Testing eight moments of three qubits

X, Y, Z are Pauli matrices. Does any state have these means?
  (a) ⟨Z₃⟩ = −0.8, ⟨X₁X₂⟩ = −1, ⟨Y₁Y₂⟩ = −0.2, ⟨Z₁X₃⟩ = 0, ⟨Z₁Z₂⟩ = 0, ⟨Z₂X₃⟩ = 0.1, ⟨X₁X₂Z₃⟩ = 0.8, ⟨Z₁Z₂Z₃⟩ = −0.1
  (b) ⟨Z₃⟩ = 0.1, ⟨X₁X₂⟩ = 0.3, ⟨Y₁Y₂⟩ = 0.5, ⟨Z₁X₃⟩ = −0.9, ⟨Z₁Z₂⟩ = −0.7, ⟨Z₂X₃⟩ = 0.2, ⟨X₁X₂Z₃⟩ = 0.2, ⟨Z₁Z₂Z₃⟩ = −0.3
  (c) ⟨Z₃⟩ = −0.1, ⟨X₁X₂⟩ = 0.1, ⟨Y₁Y₂⟩ = −0.5, ⟨Z₁X₃⟩ = 0.8, ⟨Z₁Z₂⟩ = 0.4, ⟨Z₂X₃⟩ = 0.4, ⟨X₁X₂Z₃⟩ = −0.5, ⟨Z₁Z₂Z₃⟩ = −0.5
  (d) ⟨Z₃⟩ = −0.7, ⟨X₁X₂⟩ = 0.6, ⟨Y₁Y₂⟩ = 0.1, ⟨Z₁X₃⟩ = −0.7, ⟨Z₁Z₂⟩ = 0.5, ⟨Z₂X₃⟩ = −0.8, ⟨X₁X₂Z₃⟩ = −0.5, ⟨Z₁Z₂Z₃⟩ = −0.2

(a) For A = x₁ + x₂·X₁X₂ + x₃·Z₁Z₂ + x₄·Z₁X₃ + x₅·Z₃ with real x, every state has ⟨A†A⟩ = xᵀMx ≥ 0. Here Mᵢⱼ is the real part of ⟨Oᵢ†Oⱼ⟩, for the operators O in A:
  M₁₁ = 1; M₁₂ = ⟨X₁X₂⟩; M₁₃ = ⟨Z₁Z₂⟩; M₁₄ = ⟨Z₁X₃⟩; M₁₅ = ⟨Z₃⟩
  M₂₂ = 1; M₂₃ = −⟨Y₁Y₂⟩; M₂₄ = 0; M₂₅ = ⟨X₁X₂Z₃⟩
  M₃₃ = 1; M₃₄ = ⟨Z₂X₃⟩; M₃₅ = ⟨Z₁Z₂Z₃⟩
  M₄₄ = 1; M₄₅ = 0
  M₅₅ = 1
With the given numbers, M = [[1, −1, 0, 0, −0.8], [−1, 1, 0.2, 0, 0.8], [0, 0.2, 1, 0.1, −0.1], [0, 0, 0.1, 1, 0], [−0.8, 0.8, −0.1, 0, 1]]. No principal 2 × 2 minor is negative. Completing squares,
  10xᵀMx = (1/10)(x₃ + 10x₄)² + (2/5)(5x₁ − 5x₂ − 4x₅)² + (1/90)(−5x₃ + 18x₅)² + (1/19485)(90x₂ + 433x₃)² − (180/433)x₂².

The squared forms are independent, so a negative coefficient makes xᵀMx negative for some x, and no state has these means. For example, A = 3 + 3X₁X₂ − Z₁Z₂ demands 19 + 18⟨X₁X₂⟩ − 6⟨Z₁Z₂⟩ + 6⟨Y₁Y₂⟩ ≥ 0, but 19 + 18·(−1) + 6·(−0.2) = −0.2.

(b) With the given numbers, M = [[1, 0.3, −0.7, −0.9, 0.1], [0.3, 1, −0.5, 0, 0.2], [−0.7, −0.5, 1, 0.2, −0.3], [−0.9, 0, 0.2, 1, 0], [0.1, 0.2, −0.3, 0, 1]]. Completing squares,
  10xᵀMx = (1/10)(−9x₁ + 2x₃ + 10x₄)² + (1/10)(3x₁ + 10x₂ − 5x₃ + 2x₅)² + (1/100)(10x₁ − 37x₃ + 4x₅)² + (1/5900)(−13x₃ + 236x₅)² − (781/118)x₃².

No state has these means: A = 2 + Z₁Z₂ + 2Z₁X₃ demands 9 + 4⟨Z₁Z₂⟩ + 8⟨Z₁X₃⟩ + 4⟨Z₂X₃⟩ ≥ 0, but 9 + 4·(−0.7) + 8·(−0.9) + 4·0.2 = −0.2.

(c) With the given numbers, M = [[1, 0.1, 0.4, 0.8, −0.1], [0.1, 1, 0.5, 0, −0.5], [0.4, 0.5, 1, 0.4, −0.5], [0.8, 0, 0.4, 1, 0], [−0.1, −0.5, −0.5, 0, 1]]. Completing squares,
  10xᵀMx = (2/5)(4x₁ + 2x₃ + 5x₄)² + (1/10)(x₁ + 10x₂ + 5x₃ − 5x₅)² + (1/30)(−x₁ − 5x₃ + 15x₅)² + (1/195)(26x₁ + x₃)² + (329/65)x₃².

No square has a negative coefficient, which proves nothing by itself. But the means are those of |↑↑↓⟩ + 2|↑↓↑⟩ + |↑↓↓⟩ − |↓↑↑⟩ − 2|↓↓↑⟩ + 3|↓↓↓⟩ (with Z = 1 on ↑), of squared norm 20.

(d) With the given numbers, M = [[1, 0.6, 0.5, −0.7, −0.7], [0.6, 1, −0.1, 0, −0.5], [0.5, −0.1, 1, −0.8, −0.2], [−0.7, 0, −0.8, 1, 0], [−0.7, −0.5, −0.2, 0, 1]]. Completing squares,
  10xᵀMx = (1/10)(−7x₁ − 8x₃ + 10x₄)² + (1/10)(6x₁ + 10x₂ − x₃ − 5x₅)² + (1/6)(3x₁ − 8x₅)² + (1/14)(7x₃ − 5x₅)² − (104/21)x₅².

No state has these means: A = 2 − X₁X₂ + Z₁Z₂ + 2Z₁X₃ + Z₃ demands 11 − 4⟨X₁X₂⟩ + 4⟨Z₁Z₂⟩ + 8⟨Z₁X₃⟩ + 4⟨Z₃⟩ + 2⟨Y₁Y₂⟩ − 2⟨X₁X₂Z₃⟩ + 4⟨Z₂X₃⟩ + 2⟨Z₁Z₂Z₃⟩ ≥ 0, but 11 − 4·0.6 + 4·0.5 + 8·(−0.7) + 4·(−0.7) + 2·0.1 − 2·(−0.5) + 4·(−0.8) + 2·(−0.2) = −0.2.